A donor in an oblate valley and a magnetic field

The masses along x, y and z are 1, 1 and 0.5. In effective atomic units H = ½(p_x + A_x)² + ½(p_y + A_y)² + p_z² − 1/r, with A = 0.25(−y, x, 0) for a field B = 0.5. Enclose E, the second level with L_z = m = −2 and even parity under z → −z, in the 3D continuum.

Bounds are rounded outwards (lower ones down, upper ones up). Gaps and percentages come from the printed numbers.

Without the attraction the spectrum starts at E₀ = 0.25, the lowest Landau level.

Lowering every inverse mass to 1 and dropping the harmonic term leaves a Coulomb level with n = 4, so E ≥ −1/(2·1·4²) − 0.5 ≥ −0.53125.

To prove E ≥ ε, show that H − ε has at most one negative eigenvalue. For a share t of the kinetic energy, write H − ε = [t(p² + λ²)/2 − 1/r] + W. The bracket is diagonal in the Sturmians, which are Coulomb functions with the common exponent λ and ⟨1/r⟩ = 1. Its entries are tλn − 1, with n = radial nodes + ℓ + 1, so only the first few are negative. W is a sum of squares ‖Xψ‖². Projecting each Xψ on a few Sturmians can only lower it, and leaves a finite matrix (Bazley–Fox).

Take t = 1, λ = 0.15 and ε = −0.51126, so that W = 0.03125(x² + y²) + 0.5p_z² + 0.00001. Drop the last term, which is positive. Let c₁ to c₈ be ψ's coefficients on (nℓ) = 3d, 4d, 5d, 5g, 6d, 6g, 7d, 7g. The bracket is nonnegative on all others, and on these it gives
  −0.55c₁² − 0.4c₂² − 0.25c₃² − 0.25c₄² − 0.1c₅² − 0.1c₆² + 0.05c₇² + 0.05c₈².
Projected on n ≤ 5, the term in x² + y² adds
  333.3(c₁ − (√6/2)c₂ + (√21/7)c₃ − (5√7/42)c₄ − (√14/28)c₅ + (√70/84)c₆)²
  + 500.0(c₂ − (3√14/7)c₃ + (5√42/189)c₄ + (3√21/14)c₅ − 0.3524c₆ − (√21/21)c₇ + 0.1271c₈)²
  + 288.9(c₃ − (31√6/52)c₅ + (3√6/13)c₇)²
  + 334.4(c₄ − (7√10/26)c₆ + (2√55/65)c₈)²
  + 67.31(c₅ − (2/3)c₇)²
  + 215.5(c₆ − (√22/11)c₈)².
The term in p_z² adds
  0.03125(c₁ + (2√6/15)c₂ − (√21/21)c₃ − (4√7/7)c₄ − (√14/35)c₅ − (2√70/35)c₆)²
  + 0.03000(c₂ − (√21/14)c₅ − (√105/7)c₆)².
The sum has the diagonal 333, 999.6, 1717, 382, 1171, 523, 146, 64.7. Eliminating c₈ down to c₁ gives the pivots 64.7, 143, 26.8, 117, 2.39, 54.5, 20.2, −8.04. With only one negative pivot, E ≥ −0.51126.

Now every square is projected on n ≤ N + 1 and ℓ ≤ max ℓ + 1. The upper bound is Rayleigh–Ritz's on n ≤ N, with its own λ, and both are checked in interval arithmetic.
N | max ℓ | functions | λ | t | lower | upper | gap/binding | seconds, given λ
4 | 3 | 2 | 1.1 | 0.17 | 0.01 | 0.77 | 12 | 0.05
5 | 4 | 4 | 1.2 | 0.14 | 0.04 | 0.59 | 8.5 | 0.05
7 | 6 | 9 | 1.2 | 0.11 | 0.088 | 0.38 | 4.5 | 0.07
9 | 8 | 16 | 1.2 | 0.086 | 0.123 | 0.29 | 2.6 | 0.07
12 | 11 | 30 | 1.2 | 0.068 | 0.150 | 0.245 | 1.5 | 0.1
16 | 15 | 56 | 1.2 | 0.053 | 0.172 | 0.209 | 0.57 | 0.08
22 | 19 | 108 | 1.2 | 0.045 | 0.1831 | 0.1949 | 0.18 | 0.09
30 | 23 | 198 | 1.5 | 0.034 | 0.18442 | 0.1894 | 0.077 | 0.1
42 | 29 | 378 | 2 | 0.023 | 0.18498 | 0.1864 | 0.022 | 0.3
57 | 37 | 684 | 2.5 | 0.016 | 0.18510 | 0.18534 | 0.0037 | 1
The binding energy obeys 0.06466 ≤ E₀ − E ≤ 0.06490, and relative gaps use its lower end. The earlier lower bounds fall short of the best upper one by 1110% (heaviest mass) and 1080% (the worked projection).

At N = 30 and ε = 0.18442, W = 0.483|p_x − ip_y − 0.25i(x − iy)|² + 0.0010625(x² + y²) + 0.983p_z² + 0.00183. Without the term in |p_x − ip_y − 0.25i(x − iy)|², the bound is −0.22; without x² + y², the bound is 0.171; without p_z², the bound is −0.01.

Keeping only the lowest angular momenta, at N = 30 and the same λ, with t searched afresh:
max ℓ | its weight in ψ at N = 57 (uncertified) | lower | upper
2 | 0.0596 | 0.06 | 0.60
4 | 0.1191 | 0.109 | 0.48
6 | 0.2053 | 0.135 | 0.36
8 | 0.1986 | 0.152 | 0.281
10 | 0.1527 | 0.165 | 0.243

The best Ritz function's moments (uncertified) are ⟨1/r⟩ ≈ 0.106, ⟨x² + y²⟩ ≈ 11.8, ⟨z²⟩ ≈ 138, ⟨p_x² + p_y²⟩ ≈ 0.764 and ⟨p_z²⟩ ≈ 0.0404.

Other levels, bounded the same way:
sector | level | lower | upper | level − E ≥ | ≤
m = 0, even in z | 1 | −0.324781 | −0.324730 | −0.510121 | −0.509830
m = 0, odd in z | 1 | 0.099653 | 0.099655 | −0.085687 | −0.085445
m = −1, even in z | 1 | −0.061256 | −0.061255 | −0.246596 | −0.246355
m = −2, even in z | 1 | 0.009882 | 0.009888 | −0.175458 | −0.175212

Varying B:
B | E₀ | binding at least | at most
0.15 | 0.075 | 0.050974 | 0.050989
0.35 | 0.175 | 0.06017 | 0.06062
0.5 | 0.25 | 0.06466 | 0.06490